Energy bounds for the spin-1 Heisenberg chain with bonds from the substitution A → AB, B → AAB

An infinite chain has spins Sₙ of length 1 (ħ = 1). A bond of type A adds Sₙ·Sₙ₊₁ to H, and one of type B adds 0.75 Sₙ·Sₙ₊₁. The letters are those of the infinite word that A → AB, B → AAB generates. Bound the ground-state energy per site, e.

Bounds are rounded outwards (lower ones down, upper ones up). Gaps come from the printed bounds.

The word begins ABAABABABAABABAABABAABAB. The letter counts transform by [[1, 2], [1, 1]], with leading eigenvalue 1 + √2, so A and B have frequencies 2 − √2 and −1 + √2. Counting longer words in the substituted ones gives theirs likewise. Share each term equally among the windows of three spins that hold it. H is the sum of the windows' operators, so e is at least the mean of their lowest levels.

bonds | frequency | operator | lowest level
AA | 3 − 2√2 | 0.5 S₁·S₂ + 0.5 S₂·S₃ | −1.5
AB | −1 + √2 | 0.5 S₁·S₂ + 0.375 S₂·S₃ | −1.3200
BA | −1 + √2 | 0.375 S₁·S₂ + 0.5 S₂·S₃ | −1.3200

So e ≥ −1.3509.

On five spins equal shares give −1.3130. Shares may depend on the word, if they still add up along the chain. These optimized and rounded ones do better:

bonds | frequency | operator | lowest level
AABA | 3 − 2√2 | 0.25 S₁·S₂ + 0.4 S₂·S₃ + 0.3 S₃·S₄ + 0.15 S₄·S₅ | −1.5832
ABAA | 3 − 2√2 | 0.15 S₁·S₂ + 0.25 S₂·S₃ + 0.4 S₃·S₄ + 0.25 S₄·S₅ | −1.5144
ABAB | −4 + 3√2 | 0.15 S₁·S₂ + 0.2 S₂·S₃ + 0.35 S₃·S₄ + 0.15 S₄·S₅ | −1.2346
BAAB | 3 − 2√2 | 0.1 S₁·S₂ + 0.2 S₂·S₃ + 0.2 S₃·S₄ + 0.1 S₄·S₅ | −0.8619
BABA | −4 + 3√2 | 0.15 S₁·S₂ + 0.35 S₂·S₃ + 0.25 S₃·S₄ + 0.15 S₄·S₅ | −1.2983

So e ≥ −1.2940.

From above, cut the chain into blocks in symmetrized ground states, so that cut bonds average to zero. For example, open blocks have ground energies −2.000 for A, −1.500 for B, −4.213 for AAB, −4.382 for ABA and −3.792 for BAB. Optimized cuts give e ≤ −0.899 for blocks of up to 2 spins, −1.057 for 4, −1.114 for 6, −1.152 for 8 and −1.180 for 10. With up to six, the main blocks are BABAA (42.6% of the spins), ABABA (42.6%) and ABAA (14.7%), which as rounded add up to 99.9%. After 8 substitutions A and B become blocks of 985 and 1393 spins that tile the chain with the frequencies of A and B. On them, matrix-product states of bond dimension 16 have energies of at most −1240.69 and −1754.95, so the mean energy over the mean length gives e ≤ −1.259.

In the optimized lower bounds below, each window may pass to the next any operator on their common spins, which can beat the shares printed above. A gap is the distance to −1.259, as a fraction of |e| ≈ 1.259.

spins | words | equal shares | gap | optimized | gap | time
3 | 3 | −1.3509 | 7.3% | −1.3509 | 7.3% | 0.1 s
4 | 4 | −1.394 | 11% | −1.349 | 7.1% | 0.3 s
5 | 5 | −1.3130 | 4.3% | −1.293 | 2.7% | 0.7 s
6 | 6 | −1.328 | 5.5% | −1.290 | 2.5% | 5 s

Hence −1.290 ≤ e ≤ −1.259. The lower bound comes from the optimized windows of six spins in this table, by a separate certificate that is not printed.